A sum of squares for three coupled anharmonic coordinates

(a) A particle in three dimensions has H = −∇² + V with V = 2x⁴ + 2x²y² + z⁴ + xz/2 + y²/4 (ħ²/2m = 1). E₀ is its lowest energy. Enclose E₀ between a sum of squares and a Gaussian.
(b) As in (a), with V = 2x⁴ + 9x²y² + z⁴ + xz/2 + y²/4.

Bounds are rounded outwards (lower ones down, upper ones up). Gaps and percentages come from the rounded numbers as printed.

(a) For any real vector field W, H = ΣAᵢ†Aᵢ + U with Aᵢ = ∂ᵢ + Wᵢ and U = V + div W − |W|². So E₀ ≥ min U.

W = (x/2, y/2, z/2) has div W = 3/2 and |W|² = x²/4 + y²/4 + z²/4, so
  U = 2x⁴ + 2x²y² + z⁴ − x²/4 + xz/2 − z²/4 + 3/2
    = 2(x² − z²/4 − 1/16)² + (7/8)(z² − 5/28)² + 2x²y² + (xz + 1/4)² + 157/112
and E₀ ≥ 157/112 > 1.401.

W = (x, y/2, z) has div W = 5/2 and |W|² = x² + y²/4 + z², so
  U = 2x⁴ + 2x²y² + z⁴ − x² + xz/2 − z² + 5/2
    = 2(x² − z²/4 − 1/4)² + (7/8)(z² − 5/7)² + 2x²y² + (xz + 1/4)² + 209/112
and E₀ ≥ 209/112 > 1.866.

W = (7x/6 + z/9, y/2, x/9 + z) has div W = 8/3 and |W|² = 445x²/324 + 13xz/27 + y²/4 + 82z²/81, so
  U = 2x⁴ + 2x²y² + z⁴ − 445x²/324 + xz/54 − 82z²/81 + 8/3
    = 2(x² − z²/8 − 445/1296)² + (31/32)(z² − 11/18)² + 2x²y² + (1/2)(xz + 1/54)² + 108593/52488
and E₀ ≥ 108593/52488 > 2.068.

Upper bound. Let ψ² be Gaussian with covariance C = [[α, 0, κ], [0, β, 0], [κ, 0, δ]] and mean 0, so that its kinetic energy is tr C⁻¹/4. Here ⟨V⟩ = 6α² + 2αβ + 3δ² + κ/2 + β/4. With α = 1/4, β = 2/3, δ = 1/3 and κ = −1/75, E₀ ≤ (1875/1871 + 3/8 + 5625/7484) + (3/8 + 1/3 + 1/3 − 1/150 + 1/6) < 3.331.

So 2.068 ≤ E₀ ≤ 3.331, a gap of 39% of the zero-point energy (3.28). Numerically (uncertified) E₀ ≈ 3.2602. On the same scale the lower bounds 1.401, 1.866 and 2.068 miss it by 57%, 43% and 36%, and the upper by 2.2%.

(b) W = (x/2, y/2, z/2) has div W = 3/2 and |W|² = x²/4 + y²/4 + z²/4, so
  U = 2x⁴ + 9x²y² + z⁴ − x²/4 + xz/2 − z²/4 + 3/2
    = 2(x² − z²/4 − 1/16)² + (7/8)(z² − 5/28)² + 9x²y² + (xz + 1/4)² + 157/112
and E₀ ≥ 157/112 > 1.40.

W = (x, y/2, z) has div W = 5/2 and |W|² = x² + y²/4 + z², so
  U = 2x⁴ + 9x²y² + z⁴ − x² + xz/2 − z² + 5/2
    = 2(x² − z²/4 − 1/4)² + (7/8)(z² − 5/7)² + 9x²y² + (xz + 1/4)² + 209/112
and E₀ ≥ 209/112 > 1.86.

W = (x + z/9, y/2, x/9 + z) has div W = 5/2 and |W|² = 82x²/81 + 4xz/9 + y²/4 + 82z²/81, so
  U = 2x⁴ + 9x²y² + z⁴ − 82x²/81 + xz/18 − 82z²/81 + 5/2
    = 2(x² − z²/24 − 41/162)² + (287/288)(z² − 100/189)² + 9x²y² + (1/6)(xz + 1/6)² + 255757/122472
and E₀ ≥ 255757/122472 > 2.08.

Upper bound. Here ⟨V⟩ = 6α² + 9αβ + 3δ² + κ/2 + β/4. With α = 1/5, β = 2/5, δ = 2/5 and κ = 0, E₀ ≤ (5/4 + 5/8 + 5/8) + (6/25 + 18/25 + 12/25 + 1/10) = 101/25 = 4.04.

So 2.08 ≤ E₀ ≤ 4.04, a gap of 50% of the zero-point energy (3.91). Numerically (uncertified) E₀ ≈ 3.886. On the same scale the lower bounds 1.40, 1.86 and 2.08 miss it by 64%, 52% and 46%, and the upper by 3.9%.